The 2pπ level of an electron and the charges 3 and −2 at R = 12 bohr

An electron in ℝ³ has H = −½Δ − 3/r_A + 2/r_B in atomic units, with A and B fixed 12 apart. In ξ = (r_A+r_B)/12 and η = (r_B−r_A)/12, 2pπ has axial angular momentum m = 1, no node in ξ and no node in η. We enclose the 2pπ eigenvalue E.

Bounds are rounded outwards (lower ones down, upper ones up). Gaps and percentages come from the printed numbers, unless stated otherwise.

At R = 0 the level is the 2p state of charge 1, at −1/8. At large R, 2pπ becomes A's n = 2 parabolic state with n₁ = 0, n₂ = 0, at −9/8. The multipole series −9/8 + 2/R − 4/(3R³) estimates −0.95910, without proof.

With E = −(1/72)p², 2r_Ar_B(H−E) splits into
X = −∂(ξ²−1)∂ + 1/(ξ²−1) + p²(ξ²−1) − 12ξ on ξ > 1 and Y = −∂(1−η²)∂ + 1/(1−η²) + p²(1−η²) − 60η on |η| < 1.
Let α be X's lowest eigenvalue, and β Y's lowest. Both grow with p, and they cancel at the p of 2pπ. So any p and λ with α ≥ λ ≥ −β prove E ≥ −(1/72)p², and the reverse inequalities prove the reverse.

For a lower bound take p = 8.35 and λ = 21.8, and put ν = 12/2p = 120/167 and x = 16.7(ξ−1). Expand in Laguerre functions, f = √x e^(−x/2) Σ cₖLₖ⁽¹⁾(x), whose squared norms go as the binomials C(k+1,1). X is the diagonal 33.4(k+1) − ν(ν−1) − 12, plus D†D with D = x d/dx + x/2 + 47/167, minus 8.35/(x+33.4). D†D is a sum of squares that link neighbouring k. The last term is −1/4 plus more squares, since f²x/(x+33.4) is the minimum of (f−d)² + xd²/33.4 over a second series d with coefficients dₖ. Dropping the squares that reach k ≥ 2 can only lower X − 21.8. It leaves a diagonal tail ≥ 66.3 and this form, exact in the proof and rounded here:
−0.4478c₀² + 65.90c₁² + (−0.7814c₀ + 2c₁)² + 0.25(c₀ − d₀)² + 0.5(c₁ − d₁)² + 0.01497(d₀ − d₁)².
Gaussian elimination, here and below on the exact form, gives the pivots 0.265 (d₀), 0.177 (c₀), 0.513 (d₁), 55.8 (c₁). Each negative one counts an eigenvalue under λ, and with no negative pivot, α ≥ 21.8.

On series Σ (2l+1)uₗPₗ⁽¹⁾(η) of associated Legendre functions, Y + 21.8 has the form Σ C(l+1,2)[(2l+1)(l²+l−38.2)uₗ² + 60(l+2)(uₗ−uₗ₊₁)² + 69.7225(l+2)(l+3)(uₗ−uₗ₊₂)²/(2l+3)]. Dropping the squares that reach l ≥ 11 leaves a tail ≥ 93.8 and this symmetric 10×10 band matrix:
l | diagonal | to l+1 | to l+2 | pivot
1 | 238.7 | −180 | −167.3 | 239
2 | 1015 | −720 | −597.6 | 879
3 | 2981 | −1800 | −1394 | 2049
4 | 7022 | −3600 | −2662 | 3862
5 | 14447 | −6300 | −4505 | 6453
6 | 27108 | −10080 | −7028 | 10099
7 | 47516 | −15120 | −10335 | 15794
8 | 78965 | −21600 | −14532 | 28114
9 | 105924 | −29700 | – | 44417
10 | 127161 | – | – | 63415
With no negative pivot, β ≥ −21.8 and E ≥ −(1/72)(8.35)² ≥ −0.969.

For an upper bound keep every square, but set the coefficients with k ≥ 2 or l ≥ 11 to zero, which can only raise α and β. At p = 8.3, λ = 21.8 and ν = 60/83, X − 21.8 gives
−0.6497c₀² + 65.10c₁² + (−0.7771c₀ + 2c₁)² + 2(−1.777c₁)² + 0.25(c₀ − d₀)² + 0.5(c₁ − d₁)² + 0.01506(d₀ − d₁)² + 0.04518d₁²,
which is about −0.031 at (d₀, c₀, d₁, c₁) = (1, 1, 0, 0), so α < 21.8. Y + 21.8 gives Σ C(l+1,2)[(2l+1)(l²+l−38.2)uₗ² + 60(l+2)(uₗ−uₗ₊₁)² + 68.89(l+2)(l+3)(uₗ−uₗ₊₂)²/(2l+3)], which is about −3479 at (u₁, u₂, u₃, u₄, u₅, u₆, u₇, u₈, u₉, u₁₀) = (500, 398, 283, 181, 105, 55, 26, 11, 4, 2). So β < −21.8 and E < −0.956.

Keeping N Laguerre and L Legendre terms, and tuning p, gives these bounds on E. The spreads are the distances between the two bounds on α, and on β, at the true p.
N | L | α spread | β spread | lower | upper | gap/(−E) | time
0 | 0 | – | – | −4.26 | none | – | 6 ms
2 | 2 | 0.003 | 79 | −3.73 | −0.32 | 355% | 9 ms
2 | 4 | 0.003 | 34 | −2.65 | −0.70 | 203% | 8 ms
2 | 6 | 0.003 | 12 | −1.50 | −0.90 | 63% | 5 ms
2 | 8 | 0.003 | 1 | −1.003 | −0.953 | 5.2% | 4 ms
2 | 10 | 0.003 | 0.06 | −0.9611 | −0.9590 | 0.22% | 9 ms
2 | 12 | 0.003 | 0.001 | −0.95942 | −0.95927 | 0.016% | 8 ms
3 | 14 | 2×10⁻⁵ | 2×10⁻⁵ | −0.9592866 | −0.9592851 | 0.00016% | 8 ms
4 | 16 | 3×10⁻⁷ | 2×10⁻⁷ | −0.959285312 | −0.959285298 | 1.5×10⁻⁶% | 8 ms
The first row, with no squares, solves 4p + 6/p − 36/p² = 70.25. With long cuts but one whole group of squares omitted, the bound is −2.14 without p²(1−η²) (123% too low), −1.18 without 60(1−η) (23% too low), −0.978 without D†D (2.0% too low) and −0.95970 without the differences of the dₖ (0.043% too low). The estimate −0.95910 was 0.019% too high.

Uncertified, the eigenfunctions of X and Y for 2pπ have ⟨ξ⟩ = 1.115, ⟨ξ²⟩ = 1.251, ⟨η⟩ = 0.893 and ⟨η²⟩ = 0.804. So ⟨1/r_A⟩ = (1/6)(1.115 + 0.893)/(1.251 − 0.804) = 0.749, ⟨1/r_B⟩ = (1/6)(1.115 − 0.893)/(1.251 − 0.804) = 0.0828. Their unrounded values give ⟨−½Δ⟩ = 1.12 and, by the virial theorem, dE/dR = −0.014.

Changing the number of η nodes from 0, cuts that reach a gap of 0.01% before rounding give:
level | ξ, η nodes | p | N | L | E
2pπ | 0, 0 | 8.3 | 3 | 12 | [−0.95933, −0.95928]
3dπ | 0, 1 | 4.8 | 2 | 12 | [−0.31793, −0.31790]
4fπ | 0, 2 | 2.5 | 2 | 12 | [−0.085249, −0.085245]
5gπ | 0, 3 | 1.2 | 4 | 12 | [−0.021657, −0.021654]
6hπ | 0, 4 | 0.93 | 6 | 13 | [−0.012103, −0.012102]